Consistent marginals for the spin-1 XYZ chain

Each site n ∈ ℤ has a spin Sₙ of length 1 (ħ = 1), and

H = Σₙ [−SˣₙSˣₙ₊₁ − 0.25 SʸₙSʸₙ₊₁ − 0.8 SᶻₙSᶻₙ₊₁].

Bound the ground-state energy per site, e, by requiring a cluster's density matrix to look translation invariant.

Gaps and percentages come from the printed, rounded numbers, unless stated otherwise.

On S₁S₂S₃, sharing each term equally among its copies gives

K = −(1/2) (Sˣ₁Sˣ₂ + Sˣ₂Sˣ₃) − (1/8) (Sʸ₁Sʸ₂ + Sʸ₂Sʸ₃) − (2/5) (Sᶻ₁Sᶻ₂ + Sᶻ₂Sᶻ₃),

whose translates add up to H. The sectors of K begin at −1.068433 for even parity of the number of steps down from all spins up and −1.041 for odd. The lowest is a root of 1600λ⁴ − 2649λ² − 160λ + 768. So e ≥ −1.06844 (bounds are verified and rounded outwards). Averaged over translations, the true state has the same reduced density matrix (marginal) on S₁S₂ and S₂S₃, and minimizing ⟨K⟩ under that condition raises the bound to −1.06440. To see what matters, each row below requires one more operator to have the same mean on all its copies in the cluster. Each was picked for its gain and simplicity, from up to 13 tried at that step.

operator | copies' means in the previous optimal density matrix | e ≥ | part of the full gain so far
(Sˣₙ)² | 0.918, 0.895, 0.918 | −1.06512 | 82%
(Sᶻₙ)² | 0.650, 0.628, 0.650 | −1.06440 | 100%

The multipliers of these conditions add terms that cancel between translates. Rounded, they give the certificate

K′ = −0.5 Sˣ₁Sˣ₂ − 0.5 Sˣ₂Sˣ₃ − 0.125 Sʸ₁Sʸ₂ − 0.125 Sʸ₂Sʸ₃ − 0.4 Sᶻ₁Sᶻ₂ − 0.4 Sᶻ₂Sᶻ₃ + 0.14 (Sˣ₁)² − 0.28 (Sˣ₂)² + 0.14 (Sˣ₃)² + 0.04 (Sᶻ₁)² − 0.08 (Sᶻ₂)² + 0.04 (Sᶻ₃)².

The sectors of K′ begin at −1.06445 for even parity and −1.040 for odd. So e ≥ −1.06445. The last row's −1.06440 uses the multipliers before rounding, in a separate certificate.

On S₁…S₄, equal shares give −1.05099, and equal marginals on S₁S₂S₃ and S₂S₃S₄ give −1.04306.

operator | copies' means in the previous optimal density matrix | e ≥ | part of the full gain so far | lost if only this row is dropped (from unrounded values)
(Sˣₙ)²(Sˣₙ₊₁)² | 0.911, 0.879, 0.911 | −1.04428 | 85% | 1%
(Sᶻₙ)²(Sᶻₙ₊₁)² | 0.404, 0.379, 0.404 | −1.04351 | 94% | under 0.1%
SˣₙSˣₙ₊₁ | 0.890, 0.884, 0.890 | −1.04326 | 97% | 4%
(Sᶻₙ)² | 0.595, 0.591, 0.591, 0.595 | −1.04313 | 99% | 2%

Rounded, the multipliers of these conditions give

K″ = −0.2 Sˣ₁Sˣ₂ − 0.6 Sˣ₂Sˣ₃ − 0.2 Sˣ₃Sˣ₄ − 0.08 Sʸ₁Sʸ₂ − 0.09 Sʸ₂Sʸ₃ − 0.08 Sʸ₃Sʸ₄ − 0.26 Sᶻ₁Sᶻ₂ − 0.28 Sᶻ₂Sᶻ₃ − 0.26 Sᶻ₃Sᶻ₄ + 0.06 (Sˣ₁)²(Sˣ₂)² − 0.12 (Sˣ₂)²(Sˣ₃)² + 0.06 (Sˣ₃)²(Sˣ₄)² + 0.04 (Sᶻ₁)² − 0.04 (Sᶻ₂)² − 0.04 (Sᶻ₃)² + 0.04 (Sᶻ₄)².

The multiplier of (Sᶻₙ)²(Sᶻₙ₊₁)² rounds to zero. The sectors of K″ begin at −1.04322 for even parity and −1.037 for odd. So e ≥ −1.04322. The last row's −1.04313 uses the multipliers before rounding, and the full −1.04306 uses all the conditions, in separate certificates.

Matrix-product states of bond dimension χ give e ≤ −1.0314 (χ = 2) and −1.0321 (χ = 4 to 32). The best product state found has −1.0000, so the correlation energy is about 0.0321. The table's three lower bounds impose no condition, equal means for the terms of H, and equal marginals. The gap from the third to −1.0321 is given relative to the correlation energy.

cluster | states | no condition | terms of H | marginals | gap | time
S₁S₂ | 9 | −1.166 | −1.166 | −1.166 | 417% | 0.3 s
S₁S₂S₃ | 27 | −1.06844 | −1.06844 | −1.06440 | 101% | 0.02 s
S₁…S₄ | 81 | −1.05099 | −1.04325 | −1.04306 | 34% | 0.04 s
S₁…S₅ | 243 | −1.044 | −1.03681 | −1.0361 | 12% | 1 s

Hence −1.0361 ≤ e ≤ −1.0321. The lower bound comes from the marginals on S₁…S₅, by a separate certificate that is not printed. On S₁…S₅, operators outside H close 15% of the gap left at −1.03681.

uncertified mean | optimum on 3 spins | on 5 | trial state
SˣₙSˣₙ₊₁ | 0.842 | 0.919 | 0.947
SʸₙSʸₙ₊₁ | −0.184 | −0.117 | −0.104
SᶻₙSᶻₙ₊₁ | 0.335 | 0.183 | 0.139
(Sˣₙ)² | 0.907 | 0.953 | 0.969
(Sᶻₙ)² | 0.637 | 0.569 | 0.549

The optimum has entropy under 0.01 bits on S₁S₂S₃ but 1.33 on S₁S₂, a drop that no translation-invariant state can have. On S₁…S₅ the drop is 1.2 bits.

With coefficient g on O = SᶻₙSᶻₙ₊₁, equal marginals within S₁…S₄ and freshly optimized trial states with χ ≤ 16 give:

g | e ≥ | e ≤ | product state | gap | ⟨O⟩ at the optimum | in the trial state
−0.4 | −1.002116 | −1.002021 | −1.000000 | 4.7% | 0.029 | 0.027
−0.8 | −1.04306 | −1.0321 | −1.0000 | 34% | 0.235 | 0.139
−1.2 | −1.270 | −1.250 | −1.200 | 40% | 0.846 | 0.929
−1.6 | −1.6383 | −1.6331 | −1.6000 | 16% | 0.960 | 0.973
−2.4 | −2.4217 | −2.4205 | −2.4000 | 5.9% | 0.989 | 0.991